Is there a bond in the 2pσu state of He₂³⁺?

An electron in ℝ³ has H = −½Δ − 2/r_A − 2/r_B in atomic units, with A and B fixed R apart. In ξ = (r_A+r_B)/R and η = (r_B−r_A)/R, the level that becomes 2p in the united atom, 2pσu, has axial angular momentum m = 0, no node in ξ and one node in η. With its energy E(R), does W = E + 4/R have a well, or dip under its limit at infinite R?

Bounds are rounded outwards (lower ones down, upper ones up), with R²E rounded down, distances after "good to" up and chords' coefficients to the nearest. The percentage and the limit on t come from the printed numbers, and are rounded down.

At large R, 2pσu becomes the antisymmetric pair of n = 1 parabolic states with n₁ = 0, n₂ = 0, at −2. There W ≈ −2 + 2/R (uncertified), which repels at long range through the charges 2 and 1 of the fragments.

With E = −2p²/R², 2r_Ar_B(H−E) is the sum of X = −∂(ξ²−1)∂ + p²(ξ²−1) − 4Rξ on ξ > 1 and Y = −∂(1−η²)∂ + p²(1−η²) on |η| < 1. X's lowest eigenvalue α and Y's second β grow with p and cancel at the level, so 2pσu lies above a trial energy exactly when α + β > 0 there. On Laguerre and Legendre series, X and Y are diagonal plus a sum of squares. Dropping the squares beyond a cut gives exact floors under α and β, and zeroing the coefficients beyond it gives ceilings. At R = 11.02, cuts at N Laguerre and L Legendre terms of the right parity give:
N | L | W ≥ | W ≤ | above −2?
2 | 2 | −4.810 | −1.380 | undecided
2 | 3 | −2.628 | −1.716 | undecided
2 | 4 | −1.892 | −1.807 | yes
2 | 5 | −1.823 | −1.817 | yes
2 | 6 | −1.819 | −1.818 | yes

By the virial theorem the product RE falls as R grows, with slope −⟨−½Δ⟩. So a floor under E at R keeps W ≥ −2 inwards as far as (RE + 4)/(−2). From R = 12:
E(12) ≥ −2.17, so RW ≥ 12×(−2.17) + 4 = −22.04, good to 11.02.
E(11.02) ≥ −2.19, so RW ≥ 11.02×(−2.19) + 4 = −20.1338, good to 10.07.
E(10.07) ≥ −2.2, so RW ≥ 10.07×(−2.2) + 4 = −18.154, good to 9.08.
E(9.08) ≥ −2.23, so RW ≥ 9.08×(−2.23) + 4 = −16.2484, good to 8.13.
E(8.13) ≥ −2.25, so RW ≥ 8.13×(−2.25) + 4 = −14.2925, good to 7.15.
E(7.15) ≥ −2.28, so RW ≥ 7.15×(−2.28) + 4 = −12.302, good to 6.16.
E(6.16) ≥ −2.33, so RW ≥ 6.16×(−2.33) + 4 = −10.3528, good to 5.18.
E(5.18) ≥ −2.39, so RW ≥ 5.18×(−2.39) + 4 = −8.3802, good to 4.2.
E(4.2) ≥ −2.48, so RW ≥ 4.2×(−2.48) + 4 = −6.416, good to 3.21.
E(3.21) ≥ −2.6, so RW ≥ 3.21×(−2.6) + 4 = −4.346, good to 2.2.
E(2.2) ≥ −2.76, so RW ≥ 2.2×(−2.76) + 4 = −2.072, good to 1.1.
E(1.1) ≥ −2.72, so RW ≥ 1.1×(−2.72) + 4 = 1.008, which isn't negative.
These 12 steps (20 ms) prove W ≥ −2 for all R ≤ 12. They exclude neither a well above −2 nor one beyond 12. The 2/R alone would allow steps of 2/2 ≈ 1; the first is 0.98, and the shortest but the last 0.95.

As the lowest level of its symmetry, 2pσu also has a concave R²E, since in lengths scaled by R it is the minimum of expectation values that are linear in R. So its chords are floors, and 5 of them (with coefficients shown rounded) do the same work:
0 to 1: R²E from 0 to −2.68, so W ≥ 1.32/R ≥ 1.3200
1 to 2: R²E from −2.68 to −11.13, so W ≥ 5.77/R² − 4.45/R ≥ −0.7825
2 to 5: R²E from −11.13 to −60, so W ≥ 21.45/R² − 12.29/R ≥ −1.7605
5 to 8: R²E from −60 to −144.01, so W ≥ 80.0167/R² − 24.0033/R ≥ −1.8002
8 to 12: R²E from −144.01 to −312.01, so W ≥ 191.99/R² − 38/R ≥ −1.8804

At R = 11.02, E ≤ −2.1815 lies at least 0.181 under −2, which is at least 49.8% of the repulsion 4/11.02. Multiplying both charges by t and dividing R by t multiplies E by t² and the repulsion by t³, so 2pσu would dip under its limit for t < 0.498.